Temple and Schur bounds for Mn₅ as a 5-site fragment of the triangular lattice

Sites 1, 2, 3, 4 are Mn²⁺ (s = 5/2); site 5 is Mn³⁺ (s = 2). H = Σ J Sᵢ·Sⱼ over 6 bonds (model values, cm⁻¹):
J = 8 on 2–3
J = 6 on 1–2, 2–4
J = 5 on 3–5
J = 4 on 4–5
J = 2 on 3–4
Bound E(S), the lowest energy of total spin S, and find the ground state's spin.

Bounds are rounded outwards (lower ones down, upper ones up), and the squared elements w and the terms of Schur's sum are rounded up. Errors and differences come from the printed numbers.

With S(…) summing spins, H is H₀ = 2 S₃·S₄ + 4 S(3,4)·S₅ + 6 S(1,3,4,5)·S₂ plus V = 2 S₂·S₃ − 6 S₂·S₅ + S₃·S₅. If S(3,4), S(3,4,5) and S(1,3,4,5) have spins a, b and c, H₀ has Kambe's levels ε = −a(a+1) + 2 b(b+1) − 3 c(c+1) + 3 S(S+1) − 55.75. Piece by piece,
  S₃·S(2,5) ≥ −(5/2)×(9/2 + 1) = −13.75
  S₂·S₃ ≥ −(5/2)×(5/2 + 1) = −8.75
  −6 S₂·S₅ ≥ −6×(5/2)×2 = −30
Pairs in several pieces get their full J: 2×1 = 2 on 2–3. So V ≥ −13.75 − 8.75 − 30 = −52.5.

By Weyl, a sector's nth level is at least its nth ε − 52.5; ρ is this bound for n = 2. Its first Kambe state has ⟨H⟩ = η ≥ E, where each bond of V adds J × projection factors × the dot product of the groups it joins. V's squared elements w to other states follow from 6j symbols, and only nonzero ones are listed. Temple gives E ≥ η − Σw/(ρ − η) if η < ρ. The Schur complement gives E ≥ L if L < ρ and Σ w/(ε − 52.5 − L) ≤ η − L.

S = 3, 105 multiplets: (a, b, c) = (5, 3, 11/2) at ε = −133, (4, 3, 11/2) at −123, (5, 4, 11/2) at −117, (3, 3, 11/2) at −115, …
  η = −133 + 2×(9/22)×(−65/4) − 6×(−3/11)×(−65/4) + 1×(1/2)×(−12) = −7871/44, between −178.887 and −178.886, and ρ = −175.5.
  To (4, 3, 11/2) at −123: w = (65×2 − 88×1)²×1/4224 < 0.4177
  To (5, 4, 11/2) at −117: w = (2 + 2×6)²×11375/23232 < 95.97
  To (4, 4, 11/2) at −107: w = 2²×1625/418176 < 0.01555
  To (4, 2, 9/2) at −102: w = 2²×25/14 < 7.143
  To (5, 3, 9/2) at −100: w = (3×2 + 2×6)²×135/968 < 45.19
  To (4, 3, 9/2) at −90: w = 2²×5/176 < 0.1137
  To (5, 4, 9/2) at −84: w = (2 + 2×6)²×5/968 < 1.013
  To (4, 4, 9/2) at −74: w = 2²×5/121968 < 0.000164
  Temple: E ≥ −178.887 − 149.863114/3.386 ≥ −223.15, worse than Weyl's −185.5.
  Schur: L = −186.25 works, as 0.4177/10.75 + 95.97/16.75 + 0.01555/26.75 + 7.143/31.75 + 45.19/33.75 + 0.1137/43.75 + 1.013/49.75 + 0.000164/59.75 ≤ 0.039 + 5.73 + 0.001 + 0.225 + 1.339 + 0.003 + 0.021 + 0.001 = 7.359 ≤ 7.363. Weyl's −185.5 is better.

S = 2, 90 multiplets: (a, b, c) = (4, 2, 9/2) at ε = −120, (5, 3, 9/2) at −118, (3, 2, 9/2) at −112, (4, 3, 9/2) at −108, …
  η = −120 + 2×(10/27)×(−55/4) − 6×(−8/27)×(−55/4) + 1×(1/2)×(−10) = −4310/27, between −159.63 and −159.629, and ρ = −170.5.
  To (5, 3, 9/2) at −118: w = 2²×378125/244944 < 6.175
  To (3, 2, 9/2) at −112: w = (55×2 − 54×1)²×5/5103 < 3.073
  To (4, 3, 9/2) at −108: w = (2 + 2×6)²×34375/40824 < 165.1
  To (3, 3, 9/2) at −100: w = 2²×6875/214326 < 0.1284
  To (3, 1, 7/2) at −93: w = 2²×50/21 < 9.524
  To (4, 2, 7/2) at −93: w = (5×2 + 4×6)²×125/2916 < 49.56
  To (5, 3, 7/2) at −91: w = 2²×1375/61236 < 0.08982
  To (3, 2, 7/2) at −85: w = 2²×625/5103 < 0.49
  To (4, 3, 7/2) at −81: w = (2 + 2×6)²×125/10206 < 2.401
  To (3, 3, 7/2) at −73: w = 2²×50/107163 < 0.001867
  Temple fails, as η ≥ ρ.
  Schur: L = −174.9 works, as 6.175/4.4 + 3.073/10.4 + 165.1/14.4 + 0.1284/22.4 + 9.524/29.4 + 49.56/29.4 + 0.08982/31.4 + 0.49/37.4 + 2.401/41.4 + 0.001867/49.4 ≤ 1.404 + 0.296 + 11.466 + 0.006 + 0.324 + 1.686 + 0.003 + 0.014 + 0.058 + 0.001 = 15.258 ≤ 15.27. Weyl's −172.5 is better.

S = 4, 105 multiplets: (a, b, c) = (5, 4, 13/2) at ε = −132, (4, 4, 13/2) at −122, (3, 4, 13/2) at −114, (5, 5, 13/2) at −112, …
  η = −132 + 2×(22/65)×(−75/4) − 6×(−4/65)×(−75/4) + 1×(1/2)×(−8) = −2023/13, between −155.6154 and −155.6153, and ρ = −174.5.
  To (4, 4, 13/2) at −122: w = (15×2 − 26×1)²×7/1352 < 0.082841
  To (5, 5, 13/2) at −112: w = (2 + 2×6)²×225/572 < 77.098
  To (5, 3, 11/2) at −109: w = (2 + 2×6)²×245/234 < 205.22
  To (4, 5, 13/2) at −102: w = 2²×75/29744 < 0.010087
  To (4, 3, 11/2) at −99: w = 2²×2695/1404 < 7.6781
  To (5, 4, 11/2) at −93: w = (11×2 + 2×6)²×7/1014 < 7.9803
  To (4, 4, 11/2) at −83: w = 2²×49/2028 < 0.096647
  To (5, 5, 11/2) at −73: w = (2 + 2×6)²×4/1287 < 0.60917
  To (4, 5, 11/2) at −63: w = 2²×1/50193 < 0.000079693
  Temple fails, as η ≥ ρ.
  Schur: L = −176.44 works, as 0.082841/1.94 + 77.098/11.94 + 205.22/14.94 + 0.010087/21.94 + 7.6781/24.94 + 7.9803/30.94 + 0.096647/40.94 + 0.60917/50.94 + 0.000079693/60.94 ≤ 0.0428 + 6.4572 + 13.7363 + 0.0005 + 0.3079 + 0.258 + 0.0024 + 0.012 + 0.0001 = 20.8172 ≤ 20.8246.

S = 5, 94 multiplets: (a, b, c) = (5, 5, 15/2) at ε = −127, (4, 5, 15/2) at −117, (3, 5, 15/2) at −109, (5, 6, 15/2) at −103, …
  η = −127 + 2×(3/10)×(−85/4) − 6×(1/15)×(−85/4) + 1×(1/2)×(−3) = −132.75, and ρ = −169.5.
  To (4, 5, 15/2) at −117: w = (17×2 − 36×1)²×13/3888 < 0.01338
  To (5, 6, 15/2) at −103: w = (2 + 2×6)²×595/2496 < 46.73
  To (5, 4, 13/2) at −102: w = (2 + 2×6)²×104/77 < 264.8
  To (4, 6, 15/2) at −93: w = 2²×85/101088 < 0.003364
  To (4, 4, 13/2) at −92: w = 2²×208/99 < 8.405
  To (5, 5, 13/2) at −82: w = (9×2 − 2×6)²×1/126 < 0.2858
  To (4, 5, 13/2) at −72: w = 2²×26/1701 < 0.06115
  To (5, 6, 13/2) at −58: w = (2 + 2×6)²×5/3432 < 0.2856
  To (4, 6, 13/2) at −48: w = 2²×5/972972 < 0.00002056
  Temple fails, as η ≥ ρ.
  Schur: L = −169.51 works, as 0.01338/0.01 + 46.73/14.01 + 264.8/15.01 + 0.003364/24.01 + 8.405/25.01 + 0.2858/35.01 + 0.06115/45.01 + 0.2856/59.01 + 0.00002056/69.01 ≤ 1.338 + 3.336 + 17.642 + 0.001 + 0.337 + 0.009 + 0.002 + 0.005 + 0.001 = 22.671 ≤ 36.76.

Diagonalization certifies −181.777 ≤ E(3) ≤ −181.776. Errors from that upper end, relative to η − E ≈ −178.886 + 181.776 = 2.89, with Schur and Ritz keeping the lowest Kambe states exactly:
  Weyl: ≥ −185.5 (129%)
  Temple: ≥ −223.15 (1432%)
  1 state: ≥ −186.25 (155%), ≤ −178.886 (100%)
  2 states: ≥ −186.27 (156%), ≤ −178.89 (99.9%)
  3 states: ≥ −182.22 (15%), ≤ −181.17 (21%)
  5 states: ≥ −182.22 (15%), ≤ −181.17 (21%)
  9 states: ≥ −182.06 (9.8%), ≤ −181.60 (6.1%)
  16 states: ≥ −181.848 (2.5%), ≤ −181.705 (2.5%)
Schur's bound holds at every size, but need not rise with it.
Second-order perturbation theory, −178.886 − 0.4177/10 − 95.97/16 − 0.01555/26 − 7.143/31 − 45.19/33 − 0.1137/43 − 1.013/49 − 0.000164/59 ≈ −186.55, is too low by 165% of η − E.

For other spins Weyl gives E(6) ≥ −170.5 from (5, 6, 17/2), E(1) ≥ −157.5 from (3, 1, 7/2), E(7) ≥ −157.5 from (5, 7, 19/2), and no less for the rest. So S = 3 is lowest, by between −176.44 + 181.776 = 5.336 and −159.629 + 181.777 = 22.148 cm⁻¹.